Gap of a frustration-free condensate with 5 modes

N bosons with annihilators a, b, c, d, e have the Hamiltonian H/N, where H = B₁†B₁ + 2B₂†B₂ + 2B₃†B₃ and
B₁ = ac − 2b²
B₂ = ae − 2bd
B₃ = be − cd
Bound the least nonzero level Δ as N → ∞.

All bounds are rounded outwards (lower ones down, upper ones up). The percentage width comes from the printed bounds.

H is a sum of positive terms hᵢⱼ, one for each pair of particles. On monomials in the creation operators it acts by differentiation, and is an integer matrix. It conserves n(b) + 2n(c) − n(d) and n(b) + 2n(c) + n(e). Two particles: H = [[1,−4], [−2,8]] on ac,b²; H = [[2,−4], [−4,8]] on ae,bd; H = [[2,−2], [−2,2]] on be,cd; and H = 0 on any other pair. So a pair term has norm 10.

Upper bounds. A condensate φ on which every B vanishes has zero energy. Move one boson to an eigenvector of the weighted sum of ∇B∇Bᵀ/|φ|². That state is an eigenstate of H/N up to an error of order 1/√N, so each nonzero eigenvalue x is at least Δ. A search for condensates with low x gave these examples. By amplitudes a:b:c:d:e,
1:0:0:0:0 has [[0,0,0,0,0], [0,0,0,0,0], [0,0,1,0,0], [0,0,0,0,0], [0,0,0,0,2]], x³(x − 1)(x − 2) = 0, so Δ ≤ 1.
0:0:1:0:0 has [[1,0,0,0,0], [0,0,0,0,0], [0,0,0,0,0], [0,0,0,2,0], [0,0,0,0,0]], x³(x − 1)(x − 2) = 0, so Δ ≤ 1.
6:0:0:1:0 has [[0,0,0,0,0], [0,8,0,0,−24], [0,0,38,0,0], [0,0,0,0,0], [0,−24,0,0,72]]/37, x³(37x − 38)(37x − 80) = 0, so Δ ≤ 38/37.
0:0:6:0:1 has [[38,0,0,0,0], [0,2,0,−12,0], [0,0,0,0,0], [0,−12,0,72,0], [0,0,0,0,0]]/37, x³(37x − 38)(x − 2) = 0, so Δ ≤ 38/37.
0:0:0:2:3 has [[18,−24,0,0,0], [−24,50,−12,0,0], [0,−12,8,0,0], [0,0,0,0,0], [0,0,0,0,0]]/13, x³(169x² − 988x + 724) = 0, so Δ ≤ (38 − 12√5)/13 ≤ 0.8591.
1:1:2:6:12 has [[292,−296,2,−48,24], [−296,592,−148,0,0], [2,−148,73,24,−12], [−48,0,24,16,−8], [24,0,−12,−8,4]]/186, x³(5766x² − 30287x + 23902) = 0, so Δ ≤ 0.9674.

Lower bounds. H² sums products of pair terms that coincide (≥ 0), share one particle (T) or are disjoint (R ≥ 0). If T + tR ≥ κH for n particles and some fixed t, averaging over the n-subsets of N particles gives T + tR(n − 3)/(N − 3) ≥ κH(N − 2)/(n − 2). For large N the left side is at most H², so Δ ≥ κ/(n − 2). For n = 3, κ is the least generalized eigenvalue away from the zero mode. On the classes of connected states on which H acts, leaving out repeated spectra:
a²c,ab²: H = [[2,−4], [−4,8]], T = [[2,−4], [−4,8]], κ = 1
a²e,abd: H = [[4,−4], [−8,8]], T = [[8,−8], [−16,16]], κ = 2
abc,b³: H = [[1,−12], [−2,24]], T = [[16,−192], [−32,384]], κ = 16
abe,acd,b²d: H = [[4,−2,−8], [−2,3,−4], [−4,−2,24]], T = [[24,10,−136], [10,4,−56], [−68,−28,384]], 2κ² − 32κ − 1 = 0, κ = (16 − √258)/2
ace,b²e,bcd: H = [[3,−4,−4], [−2,12,−2], [−4,−4,10]], T = [[4,−8,−4], [−4,72,−28], [−4,−56,36]], 7κ² − 58κ + 64 = 0, κ = (29 − √393)/7
ade,bd²: H = [[2,−8], [−4,16]], T = [[16,−64], [−32,128]], κ = 8
ae²,bde,cd²: H = [[4,−4,0], [−8,10,−4], [0,−2,4]], T = [[8,−16,16], [−32,52,−40], [16,−20,8]], (κ + 2)(κ − 6) = 0, κ = −2
That proves nothing.
For n = 4, t = 1, κ is the least generalized eigenvalue away from the zero mode. On the worst classes of connected states on which H acts, leaving out repeated spectra:
a³c,a²b²: H = [[3,−4], [−6,8]], T + R = [[6,−8], [−12,16]], κ = 2
a²be,a²cd,ab²d: H = [[6,−2,−8], [−2,4,−4], [−8,−4,24]], T + R = [[56,20,−152], [20,10,−60], [−152,−60,424]], 5κ² − 91κ + 40 = 0, κ = (91 − √7481)/10
a²c²,ab²c,b⁴: H = [[4,−4,0], [−8,9,−24], [0,−2,48]], T + R = [[12,−16,96], [−32,80,−1152], [16,−96,1920]], κ² − 43κ + 112 = 0, κ = (43 − √1401)/2
a²e²,abde,acd²,b²d²: H = [[8,−4,0,0], [−16,12,−4,−16], [0,−2,5,−4], [0,−4,−2,40]], T + R = [[48,−40,16,64], [−160,172,−20,−656], [32,−10,16,−112], [64,−164,−56,1280]], 3κ³ − 121κ² + 744κ + 524 = 0, κ = −0.6372
abce,ac²d,b³e,b²cd: H = [[5,−4,−12,−8], [−2,6,0,−4], [−2,0,30,−2], [−4,−4,−6,26]], T + R = [[52,4,−264,−128], [2,26,48,−76], [−44,16,696,−88], [−64,−76,−264,496]], 43κ³ − 1905κ² + 22852κ − 48048 = 0, κ = 2.655
abe²,acde,b²de,bcd²: H = [[8,−2,−8,0], [−4,5,−4,−8], [−8,−2,28,−4], [0,−4,−4,20]], T + R = [[80,−2,−200,48], [−4,36,−32,−104], [−200,−16,624,−160], [48,−52,−160,272]], (2κ − 23)(6κ² − 157κ + 388) = 0, κ = 2.763
ac²e,b²ce,bc²d: H = [[4,−4,−4], [−4,12,−4], [−4,−4,12]], T + R = [[10,−12,−8], [−12,88,−64], [−8,−64,80]], 4κ² − 47κ + 92 = 0, κ = (47 − √737)/8
ace²,b²e²,bcde,c²d²: H = [[5,−4,−4,0], [−2,16,−2,0], [−8,−8,12,−8], [0,0,−2,8]], T + R = [[16,−16,−20,32], [−8,176,−40,16], [−40,−160,112,−128], [16,16,−32,48]], 9κ³ − 188κ² + 960κ − 416 = 0, κ = 0.4768
ade²,bd²e,cd³: H = [[4,−8,0], [−8,18,−6], [0,−2,6]], T + R = [[40,−96,48], [−96,232,−120], [16,−40,24]], κ² − 14κ + 8 = 0, κ = 7 − √41
ae³,bde²,cd²e: H = [[6,−4,0], [−12,12,−4], [0,−4,4]], T + R = [[24,−32,16], [−96,112,−48], [48,−48,16]], κ² − 8κ − 16 = 0, κ = 4 − 4√2
That proves nothing.

Lower bounds on Δ as n grows. Knabe's version uses only the n-particle gap ε and the pair term's norm, and the other columns are κ/(n − 2):
n | largest matrix | gap ε of H ≥ | Knabe (ε − 10)/(n − 2) | t = 0 | t = 1 | t = 100 | seconds
3 | 3 | 4 | none | fails (≈ −2.0) | fails (≈ −2.0) | fails (≈ −2.0) | 0.02
4 | 4 | 4.596 | none | fails (≈ −0.83) | fails (≈ −0.83) | fails (≈ −0.83) | 0.05
5 | 6 | 5.45 | none | fails (≈ −0.31) | fails (≈ −0.31) | fails (≈ −0.31) | 0.06
7 | 9 | 7.193 | none | 0.211 | 0.211 | 0.211 | 0.5
10 | 16 | 9.79 | none | 0.466 | 0.466 | 0.466 | 1
15 | 31 | 14 | 4/13 | 0.626 | 0.626 | 0.626 | 3

So 0.626 ≤ Δ ≤ 0.8591, a width of 27% of the upper bound. A worst state (uncertified) at n = 15, t = 100 has mean composition 3:<1:3:27:67%, against 0:0:0:31:69% for the best condensate above.